Three lower bounds compared for a cosh-type well in two-dimensional hyperbolic space

(a) A particle in two-dimensional hyperbolic space of curvature −1 has H = −∇² + V with V = 2 cosh²r (ħ²/2m = 1), where r is the distance from a fixed point. E₀ is its lowest energy. Bound E₀ by a solvable potential, by a factorization and by Temple's inequality.
(b) As in (a), with V = 9 cosh²r.

Bounds are rounded outwards (lower ones down, upper ones up), and energy variances are rounded up. Gaps, percentages and ratios of misses come from the rounded numbers as printed.

(a) The ground state has no node, so work among radial states. Here ∇²ψ = ψ″ + ψ′ coth r, with weight sinh r. Put y = sech²r ∈ (0, 1], so that y′ = −2y tanh r, tanh²r = 1 − y and V = 2/y.

The Pöschl–Teller potential V₀ = −6y has levels eₙ = 1/4 − (3/2 − 2n)² for n < 3/4, and a continuum from 1/4. Since
  y(V − V₀ − 48/7) = 2 − 48y/7 + 6y² = 6(y − 4/7)² + 2/49 ≥ 0
min–max gives E₀ ≥ −2 + 48/7 = 34/7.

For real W(r), integrating ‖ψ′ + Wψ‖² by parts gives H = A†A + U, with A = d/dr + W and U = V + div W − W², where div W = W′ + W coth r. As A†A ≥ 0, E₀ ≥ inf U, and a number lies under U if the difference can be written with no negative term. With W = (a + by + ky²) tanh r, U = 2/y + a − a² + (a² − 2ab + a − b)y + (2ab − 2ak − b² + 3b − 3k)y² + (2ak + b² − 2bk + 5k)y³ + (2bk − k²)y⁴ + k²y⁵, and inf U is largest near a = 3.81, b = −3.59 and k = 1.66. For W = (15/4 − 7y/2 + 27y²/16) tanh r,
  div W = 15/4 + 29y/4 − 249y²/16 + 135y³/16 and W² = 225/16 − 645y/16 + 1637y²/32 − 1175y³/32 + 3753y⁴/256 − 729y⁵/256
  U = 2/y − 165/16 + 761y/16 − 2135y²/32 + 1445y³/32 − 3753y⁴/256 + 729y⁵/256
  y(U − 223/40) = 2 − 1271y/80 + 761y²/16 − 2135y³/32 + 1445y⁴/32 − 3753y⁵/256 + 729y⁶/256 = (y − 2/5)²[(y − 2/3)²[(1 − y)(459/80 − 729y/256) + 69/200] + 16(y − 1561/2000)² + 17837/750000] + (13/3125 − 101y/25000) ≥ 0
so E₀ ≥ 223/40 = 5.575.

Let E₁ be the next level in this sector. The Pöschl–Teller potential V₀ = −20y has levels eₙ = 1/4 − (7/2 − 2n)² for n < 7/4, and a continuum from 1/4. Since
  y(V − V₀ − 25/2) = 2 − 25y/2 + 20y² = 20(y − 5/16)² + 3/64 ≥ 0
min–max gives E₁ ≥ −2 + 25/2 = 21/2. If E₁ ≥ ρ, then (H − E₀)(H − ρ) ≥ 0, so a state of mean energy η < ρ and variance σ² gives Temple's bounds η − σ²/(ρ − η) ≤ E₀ ≤ η.

For ψ = (1 − y/3)φ with φ = (sech r)^(7/2), (H − 6)ψ = (2/y − 185/12 + 26y − 143y²/12)φ. Averaging over the normalized φ², ⟨yⁿ⁺¹⟩/⟨yⁿ⟩ = (n + 3)/(n + 4), so ⟨1/y²⟩ = 3, ⟨1/y⟩ = 3/2, ⟨y⟩ = 3/4, ⟨y²⟩ = 3/5, ⟨y³⟩ = 1/2 and ⟨y⁴⟩ = 3/7. Then
  ‖ψ‖² = ⟨1 − 2y/3 + y²/9⟩ = 1 − 1/2 + 1/15 = 17/30
  (ψ, (H − 6)ψ) = ⟨2/y − 193/12 + 1121y/36 − 247y²/12 + 143y³/36⟩ = 3 − 193/12 + 1121/48 − 247/20 + 143/72 = −67/720
  ‖(H − 6)ψ‖² = ⟨4/y² − 185/(3y) + 49201/144 − 2548y/3 + 75127y²/72 − 1859y³/3 + 20449y⁴/144⟩ = 12 − 185/2 + 49201/144 − 637 + 75127/120 − 1859/6 + 20449/336 = 793/630
so η = 6 + (−67/720)/(17/30) = 2381/408 and σ² = (793/630)/(17/30) − (67/408)² < 2.2. Thus E₀ ≥ 2381/408 − 2.2/(21/2 − 2381/408) > 5.364.

So 5.575 ≤ E₀ ≤ 5.836, a gap of 7.0% of the zero-point energy (3.72). Numerically (uncertified) E₀ ≈ 5.7175. On the same scale the lower bounds 4.857, 5.575 and 5.364 miss it by 23%, 3.8% and 9.5%, and the upper by 3.2%. Here the factorization comes 0.3535/0.1425 ≈ 2.5 times closer than Temple's inequality.

(b) Put y = sech²r ∈ (0, 1], so that y′ = −2y tanh r, tanh²r = 1 − y and V = 9/y.

The Pöschl–Teller potential V₀ = −63y/4 has levels eₙ = 1/4 − (3 − 2n)² for n < 3/2, and a continuum from 1/4. Since
  y(V − V₀ − 119/5) = 9 − 119y/5 + 63y²/4 = (63/4)(y − 34/45)² + 2/225 ≥ 0
min–max gives E₀ ≥ −35/4 + 119/5 = 301/20.

With W = (a + by) tanh r, U = 9/y + a − a² + (a² − 2ab + a − b)y + (2ab − b² + 3b)y² + b²y³, and inf U is largest near a = 5.32 and b = −1.97. For W = (16/3 − 2y) tanh r,
  div W = 16/3 + 22y/3 − 6y² and W² = 256/9 − 448y/9 + 76y²/3 − 4y³
  U = 9/y − 208/9 + 514y/9 − 94y²/3 + 4y³
  y(U − 47/3) = 9 − 349y/9 + 514y²/9 − 94y³/3 + 4y⁴ = (1 − y)[(y − 2/3)²(18 − 4y) + 4(y − 1/2)²] ≥ 0
so E₀ ≥ 47/3 > 15.66.

The Pöschl–Teller potential V₀ = −42y has levels eₙ = 1/4 − (11/2 − 2n)² for n < 11/4, and a continuum from 1/4. Since
  y(V − V₀ − 116/3) = 9 − 116y/3 + 42y² = 42(y − 29/63)² + 19/189 ≥ 0
min–max gives E₁ ≥ −12 + 116/3 = 80/3.

For ψ = φ = (sech r)^(9/2), (H + 63/4)ψ = (9/y + 99y/4)φ. Averaging over the normalized φ², ⟨yⁿ⁺¹⟩/⟨yⁿ⟩ = (n + 4)/(n + 5), so ⟨1/y²⟩ = 2, ⟨1/y⟩ = 4/3, ⟨y⟩ = 4/5 and ⟨y²⟩ = 2/3. Then
  (ψ, (H + 63/4)ψ) = ⟨9/y + 99y/4⟩ = 12 + 99/5 = 159/5
  ‖(H + 63/4)ψ‖² = ⟨81/y² + 891/2 + 9801y²/16⟩ = 162 + 891/2 + 3267/8 = 8127/8
so η = −63/4 + 159/5 = 321/20 and σ² = 8127/8 − (159/5)² = 927/200. Thus E₀ ≥ 321/20 − (927/200)/(80/3 − 321/20) = 39783/2548 > 15.61.

So 15.66 ≤ E₀ ≤ 16.05, a gap of 5.6% of the zero-point energy (6.94). Numerically (uncertified) E₀ ≈ 15.936. On the same scale the lower bounds 15.05, 15.66 and 15.61 miss it by 13%, 4.0% and 4.7%, and the upper by 1.6%. Here the factorization comes 0.326/0.276 ≈ 1.2 times closer than Temple's inequality.